Order of two Bloch levels at Y in an orthorhombic lattice with space group Pma2

A particle in the infinite continuum has H = −∇² + V, with

V = −0.2 C₁ + 0.1 C₂ + 0.2 C₃ − 0.2 C₄
C₁ = cos y
C₂ = cos z
C₃ = sin x sin y
C₄ = cos y sin z

The coordinates are the phases bᵢ·r of the cell's reciprocal basis, so ∇² = ∂x² + 1.5∂y² + 2∂z², with energies in units of ħ²b₁²/2m. Reciprocal vectors G = (h, j, l) have integer entries, and |G|² = h² + 1.5j² + 2l².

At Bloch vector k = (0, 1/2, 0), sector A is even under (x, y, z) → (−x + π, y, z), and odd under (x + π, −y, z). Sector B is even under (−x + π, y, z) and (−x, −y, z). Bound their lowest levels, E_A and E_B, and Δ = E_B − E_A.

Bounds are rounded outwards (lower ones down, upper ones up), and each term in a sum's upper bound is rounded up. Percentages, and bounds on Δ for this V, come from the printed numbers.

Term by term V ≥ −(0.2×1 + 0.1×1 + 0.2×1 + 0.2×1) = −0.7, and subdividing the cell proves V ≥ v = −0.474.

Sector A has symmetrized waves of kinetic energy 0.375, 1.375, 2.375, …, of which seven are needed.

function | kinetic energy t | mean square
f₁ = sin(y/2) | 0.375 | 1/2
f₂ = sin x cos(y/2) | 1.375 | 1/4
f₃ = sin(y/2) sin z | 2.375 | 1/4
f₄ = sin(y/2) cos z | 2.375 | 1/4
f₅ = sin(3y/2) | 3.375 | 1/2
f₆ = sin x cos(3y/2) | 4.375 | 1/4
f₇ = sin(3y/2) sin z | 5.375 | 1/4

C₁f₁ = −(1/2) f₁ + (1/2) f₅
C₂f₁ = f₄
C₃f₁ = (1/2) f₂ − (1/2) f₆
C₄f₁ = −(1/2) f₃ + (1/2) f₇
Vf₁ = 0.1 f₁ + 0.1 f₂ + 0.1 f₃ + 0.1 f₄ − 0.1 f₅ − 0.1 f₆ − 0.1 f₇

So f₁ has energy θ = 0.375 + 0.1 = 0.475, and squared couplings (after normalization) w₂ = 0.1²/2 = 0.005, w₃ = 0.1²/2 = 0.005, w₄ = 0.1²/2 = 0.005, w₅ = 0.1² = 0.01, w₆ = 0.1²/2 = 0.005 and w₇ = 0.1²/2 = 0.005. Orthogonal to f₁, H ≥ t + v ≥ 1.375 − 0.474 = 0.901. By the Schur complement, any E below 0.901 with Σ w/(t + v − E) ≤ θ − E is a lower bound. At E = 0.45 the sum is 0.005/0.451 + 0.01/1.451 + 0.01/2.451 + 0.005/3.451 + 0.005/4.451 ≤ 0.0111 + 0.0069 + 0.0041 + 0.0015 + 0.0012 = 0.0248, and θ − E = 0.025, so E_A ≥ 0.45. Temple's inequality, with variance Σw = 0.035 and the second level at least 0.901, gives 0.475 − 0.035/0.426 ≥ 0.392. V averages −0.1 in f₂, so f₁ + u f₂ has energy (0.475 + 0.1 u + 0.6375 u²)/(1 + 0.5 u²), and u = −0.12 gives E_A ≤ 0.469.

Sector B starts at t = 0.375, 1.375, 2.375, …, of which seven are needed.

function | t | mean square
g₁ = cos(y/2) | 0.375 | 1/2
g₂ = sin x sin(y/2) | 1.375 | 1/4
g₃ = cos(y/2) cos z | 2.375 | 1/4
g₄ = cos(y/2) sin z | 2.375 | 1/4
g₅ = cos(3y/2) | 3.375 | 1/2
g₆ = sin x sin(3y/2) | 4.375 | 1/4
g₇ = cos(3y/2) sin z | 5.375 | 1/4

C₁g₁ = (1/2) g₁ + (1/2) g₅
C₂g₁ = g₃
C₃g₁ = (1/2) g₂ + (1/2) g₆
C₄g₁ = (1/2) g₄ + (1/2) g₇
Vg₁ = −0.1 g₁ + 0.1 g₂ + 0.1 g₃ − 0.1 g₄ − 0.1 g₅ + 0.1 g₆ − 0.1 g₇

Here θ = 0.375 − 0.1 = 0.275, and w₂ = 0.1²/2 = 0.005, w₃ = 0.1²/2 = 0.005, w₄ = 0.1²/2 = 0.005, w₅ = 0.1² = 0.01, w₆ = 0.1²/2 = 0.005 and w₇ = 0.1²/2 = 0.005. E must stay below 1.375 − 0.474 = 0.901. At E = 0.254 the sum is 0.005/0.647 + 0.01/1.647 + 0.01/2.647 + 0.005/3.647 + 0.005/4.647 ≤ 0.0078 + 0.0061 + 0.0038 + 0.0014 + 0.0011 = 0.0202, and θ − E = 0.021, so E_B ≥ 0.254. Temple's inequality, with variance Σw = 0.035, gives 0.275 − 0.035/0.626 ≥ 0.219. V averages 0.1 in g₂, so g₁ + u g₂ has energy (0.275 + 0.1 u + 0.7375 u²)/(1 + 0.5 u²), and u = −0.083 gives E_B ≤ 0.271.

So far −0.215 ≤ Δ ≤ −0.179, which already puts B lower. Now let P project on a sector's n functions of least kinetic energy, listed above or not. Ritz's upper bound ignores the rest. Schur's lower bound keeps the couplings to them, but lowers V to −0.474 among them. Aronszajn's lowers W = V + 0.474 ≥ 0 to WP(PWP)⁻¹PW, and also bounds the second level, which Temple's inequality needs.

sector | n | Ritz (upper) | Schur | Aronszajn | Temple | (upper − best lower)/splitting | time
A | 1 | 0.475 | 0.450 | 0.451 | 0.396 | 12% | 5 ms
A | 4 | 0.4639 | 0.4573 | 0.4574 | 0.4400 | 3.3% | 4 ms
A | 9 | 0.4593 | 0.4581 | 0.4581 | 0.4534 | 0.61% | 5 ms
A | 24 | 0.4582597 | 0.4582551 | 0.4582551 | 0.4582036 | 0.0023% | 7 ms
A | 58 | 0.45825536 | 0.45825535 | 0.45825535 | 0.45825533 | 5.1×10⁻⁶% | 12 ms
B | 1 | 0.275 | 0.254 | 0.255 | 0.220 | 10% | 5 ms
B | 4 | 0.2659 | 0.2594 | 0.2596 | 0.2482 | 3.2% | 4 ms
B | 9 | 0.2614 | 0.2601 | 0.2601 | 0.2566 | 0.66% | 5 ms
B | 24 | 0.2602692 | 0.2602646 | 0.2602646 | 0.2602299 | 0.0023% | 6 ms
B | 58 | 0.26026481 | 0.26026480 | 0.26026480 | 0.26026478 | 5.1×10⁻⁶% | 12 ms

Hence −0.19799056 ≤ Δ ≤ −0.19799054, and B is lower. Among all the levels at this k (uncertified), E_A is band 2 and E_B is band 1.

First-order perturbation theory gives Δ = −0.2. Second order gives 0.475 − 0.005/1 − 0.01/2 − 0.01/3 − 0.005/4 − 0.005/5 ≈ 0.45942 for A, which is provably too high, by about 0.59% of |Δ|. For B it gives 0.275 − 0.005/1 − 0.01/2 − 0.01/3 − 0.005/4 − 0.005/5 ≈ 0.25942, which is provably too low, by about 0.43% of |Δ|.

By Hellmann–Feynman, ⟨C⟩ is a level's slope in that term's amplitude. The means in the converged states are uncertified, and the last column is proved.

term | mean in f₁ | in state A | in g₁ | in state B | Δ without the term
C₁ | −1/2 | −0.46 | 1/2 | 0.53 | [−0.000001, 0.000001]
C₂ | 0 | −0.05 | 0 | −0.05 | [−0.198, −0.197]
C₃ | 0 | −0.08 | 0 | −0.05 | [−0.201, −0.200]
C₄ | 0 | 0.03 | 0 | 0.04 | [−0.198, −0.197]